The one-dimensional soft-Coulomb model of He₃²⁺

Four electrons on a continuous line repel by w(r) = 1/√(r² + 1), in atomic units. Fixed nuclei of charges 2, 2 and 2 at x = −2.75, −1.25 and 2.75 attract each with v(x) = −2/√((x + 2.75)² + 1) − 2/√((x + 1.25)² + 1) − 2/√((x − 2.75)² + 1). E is the lowest singlet. Nuclear repulsion is not included.

Bounds, including those on v, orbital energies and Onsager's cost, are rounded outwards (lower ones down, upper ones up). Gaps and the percentage recovered come from the printed numbers.

Cutting the line at ±10 with Neumann conditions can only lower E, and v ≥ −0.657 outside. With one, two, three or four electrons out there, their repulsion dropped and the rest bounded as below, the energy is at least −7.714 − 0.657 = −8.371, −5.804 − 2 × 0.657 = −7.118, −3.269 − 3 × 0.657 = −5.240 or −4 × 0.657 = −2.628. So a lower bound for |x| < 10 holds on the whole line, up to −8.371.

At the nuclei, v(−2.75) = −2 − 2/√3.25 − 2/√31.25 = −3.467, v(−1.25) = −2/√3.25 − 2 − 2/√17 = −3.594 and v(2.75) = −2/√31.25 − 2/√17 − 2 = −2.843. Inside the cuts, orbitals 1 to 6 have energies of at least −3.269, −2.536, −2.356, −1.880, −1.509, −1.200. Dropping w gives E ≥ −2 × 3.269 − 2 × 2.536 = −11.610.

Onsager: w is positive definite, so the four electrons with countercharges 1.1, 1.3 and 1.2 at −2.75, −1.25 and 2.75 have energy ≥ 0, self-terms included. In place of their repulsion, v becomes −0.9/√((x + 2.75)² + 1) − 0.7/√((x + 1.25)² + 1) − 0.8/√((x − 2.75)² + 1), at a cost of ½(4 + 1.1² + 1.3² + 1.2²)w(0) + 1.43w(1.5) + 1.56w(4) + 1.32w(5.5) ≤ 5.578. The new levels inside the cuts give E ≥ −2 × 1.221 − 2 × 0.900 − 5.578 = −9.820, recovering 68% of w's effect (about 2.64).

A preliminary trial state gives E ≤ −8.97. Bazley's inequality w ≥ P[P(w + c)⁻¹P]⁻¹P − c holds for any projection P and shift c > 0. If P keeps the orbital products with energy under the cutoff −8.97 + 6c, all others stay at or above −8.97, and a finite matrix gives the bound. Projected singly, the pairs in the orbitals (1,1,2,2), even or odd under exchange, would trade means for harmonic means:
pair | number | ⟨w⟩ | 1/⟨1/(w + 0.1)⟩ − 0.1
(1,1) even | 1 | 0.759 | 0.705
(1,2) odd | 3 | 0.555 − 0.092 ≈ 0.463 | 0.409
(1,2) even | 1 | 0.555 + 0.092 ≈ 0.647 | 0.536
(2,2) even | 1 | 0.523 | 0.413
First order is about −11.610 + 0.759 + 3 × 0.463 + 0.647 + 0.523 ≈ −8.292. The cutoff −8.37 keeps 113 singlets and gives −8.985. The best trial state's main configurations in the first eight orbitals have these uncertified weights.
orbitals | energy | in that matrix's lowest state | in the best trial state
(1,1,2,3) | −2 × 3.269 − 2.536 − 2.356 = −11.430 | 0.5804 | 0.5780
(1,1,2,2) | −2 × 3.269 − 2 × 2.536 = −11.610 | 0.2451 | 0.2435
(1,1,3,3) | −2 × 3.269 − 2 × 2.356 = −11.250 | 0.0659 | 0.0672
(1,1,2,4) | −2 × 3.269 − 2.536 − 1.880 = −10.954 | 0.0427 | 0.0419
(1,2,2,3) | −3.269 − 2 × 2.536 − 2.356 = −10.697 | 0.0135 | 0.0132
(1,2,3,3) | −3.269 − 2.536 − 2 × 2.356 = −10.517 | 0.0123 | 0.0126
(1,1,3,6) | −2 × 3.269 − 2.356 − 1.200 = −10.094 | 0.0068 | 0.0074
all others | – | 0.0333 | 0.0362

Rayleigh–Ritz with walls at ±10 gives upper bounds, and gaps are relative to w's effect, 2.64.
c | cutoff | Neumann states | lower | upper | gap | time
0.1 | −8.37 | 113 | −8.985 | −8.973 | 0.45% | 0.13 s
0.3 | −7.17 | 343 | −8.9782 | −8.9742 | 0.15% | 0.26 s
0.5 | −5.97 | 835 | −8.9762 | −8.9746 | 0.061% | 0.88 s
So −8.9762 ≤ E ≤ −8.9746. The trial state has ⟨Σw⟩ ≈ 2.38 and largest natural occupations 1.986, 1.900, 0.098, 0.011, with 1.20, 1.26 and 1.54 electrons nearest to x = −2.75, −1.25 and 2.75.

Moving the three nuclei gives:
spacings | nuclear repulsion | that plus E
0.5, 3 | 4w(0.5) + 4w(3) + 4w(3.5) = 5.9415 | [−4.3132, −4.3109]
1, 3.5 | 4w(1) + 4w(3.5) + 4w(4.5) = 4.7950 | [−4.8068, −4.8049]
1.5, 4 | 4w(1.5) + 4w(4) + 4w(5.5) = 3.90449 | [−5.0718, −5.0701]
2, 4.5 | 4w(2) + 4w(4.5) + 4w(6.5) = 3.2648 | [−5.1633, −5.1599]
3, 5.5 | 4w(3) + 4w(5.5) + 4w(8.5) = 2.4478 | [−5.1900, −5.1850]
The total falls at each step outwards.